A strict-correlation bound on the ground state of four electrons hopping on 10 sites of a square lattice

A finite lattice model has four spin-½ electrons, at most two per site. The sites are A (1,0), B (2,0), C (3,0), D (1,1), E (2,1), F (3,1), G (0,2), H (1,2), J (2,2), K (3,2):

    A B C
    D E F
  G H J K

The Coulomb pair energy 36/r is rounded to w = 36, 25, 18, 16, 13, 12, 11, 10 at squared distances r² = 1, 2, 4, 5, 8, 9, 10, 13. A pair on one site has w = 50. A trap 2r² around E gives the rounded site energies v = A 4, B 2, C 4, D 2, E 0, F 2, G 10, H 4, J 2, K 4. With n_i counting the particles on site i, the Hamiltonian is Ĥ = T + Σ v_i n_i + W, where W is the total repulsion and T hops with amplitude −t = −5 along the bonds AB, AD, BC, BE, CF, DE, DH, EF, EJ, FK, GH, HJ, JK. E₀ is its lowest eigenvalue.

Bounds are rounded outwards (lower ones down, upper ones up). Gaps come from the printed numbers.

The pair energies are
   A  B  C  D  E  F  G  H  J  K
A 50 36 18 36 25 16 16 18 16 13
B    50 36 25 36 25 13 16 18 16
C       50 16 25 36 10 13 16 18
D          50 36 18 25 36 25 16
E             50 36 16 25 36 25
F                50 11 16 25 36
G                   50 36 18 12
H                      50 36 18
J                         50 36
K                            50

Upper bounds. Without hopping, the best configuration (list of occupied sites) is ACGK, with repulsion 18 + 16 + 13 + 10 + 18 + 12 = 87 and site energy 22, so E₀ ≤ 109. A trial vector from diagonalizing 2025 states of least |S_z| gives E₀ ≤ 93.43, with ⟨n⟩ = A 0.73, B 0.20, C 0.72, D 0.15, E 0.08, F 0.21, G 0.76, H 0.23, J 0.23, K 0.69. Gaps are relative to the 15.57 that hopping gains.

Lower bounds. For any potential u, Ĥ = (T + Σ (v_i + u_i) n_i) + (W − Σ u_i n_i). The first part describes free fermions, and is at least the sum of its lowest filled levels, which are rounded down here. The second is classical, and is at least its minimum over the 615 configurations.
1. Take u = 0. The filled levels sum to −2·12.34 − 2·4.56 = −33.80. The classical minimum is 87, at ACGK. So E₀ ≥ 53.20 (gap 258%).
2. Take u = −v, which leaves bare hopping. The filled levels sum to −2·14.27 − 2·8.02 = −44.58. The classical minimum is 87 + 22 = 109, at ACGK. So E₀ ≥ 64.42 (gap 186%).
3. Take the mean field of the trial occupations, Σ_{j≠i} w_ij ⟨n_j⟩ + 25⟨n_i⟩, rounded and shifted: u = (9, 29, 8, 28, 33, 27, 0, 21, 22, 7). The filled levels sum to 2·6.66 + 2·8.38 = 30.08. The classical minimum is 136 − 106 = 30, at BDFJ. So E₀ ≥ 60.08 (gap 214%).
4. Maximize over u, which is Kohn–Sham theory with the strictly correlated functional, and round: u = (7, 16.5, 7.5, 19, 28, 14, 0, 13, 15, 6). The filled levels sum to 2·2.42 + 2·6.35 = 17.54. The classical minimum is 94 − 29.5 = 64.5, at ACGJ (tied with ACHK, BFGJ, CDGK and CEGK). So E₀ ≥ 82.04 (gap 73%).

Before u is rounded, mixtures of the free ground states and of the classical minima share one density, A 0.42, B 0.37, C 0.63, D 0.09, E 0.12, F 0.37, G 0.59, H 0.41, J 0.38, K 0.62 (uncertified). The gap of 11.39 has two sources: the trial vector lies 5.51 above step 4's sum of levels and 5.88 above its classical minimum. Eight of the vector's likeliest configurations are
configuration | repulsion W | Σu | W − Σu above its minimum | probability
ACGK | 18 + 16 + 13 + 10 + 18 + 12 = 87 | 20.5 | 2 | 0.255
ACHK | 18 + 18 + 13 + 13 + 18 + 18 = 98 | 33.5 | 0 | 0.100
ACGJ | 18 + 16 + 16 + 10 + 16 + 18 = 94 | 29.5 | 0 | 0.096
CDGK | 16 + 10 + 18 + 25 + 16 + 12 = 97 | 32.5 | 0 | 0.062
AFGK | 16 + 16 + 13 + 11 + 36 + 12 = 104 | 27 | 12.5 | 0.041
BCGK | 36 + 13 + 16 + 10 + 18 + 12 = 105 | 30 | 10.5 | 0.031
ABGK | 36 + 16 + 13 + 13 + 16 + 12 = 106 | 29.5 | 12 | 0.030
AFGJ | 16 + 16 + 16 + 11 + 25 + 18 = 102 | 36 | 1.5 | 0.030

Changing the hopping, with u optimized anew and each gap relative to that hopping's gain:
t | E₀ ≥, with u = 0 | E₀ ≥, best u | E₀ ≤ | gap
1 | 86.5 | 107.38 | 108.25 | 116%
2 | 78.8 | 102.95 | 106.15 | 112%
5 | 53.2 | 82.04 | 93.43 | 73%
8 | 26.8 | 59.06 | 74.12 | 43%
20 | −79.6 | −41.45 | −21.29 | 15%
80 | −614.1 | −572.11 | −550.43 | 3.3%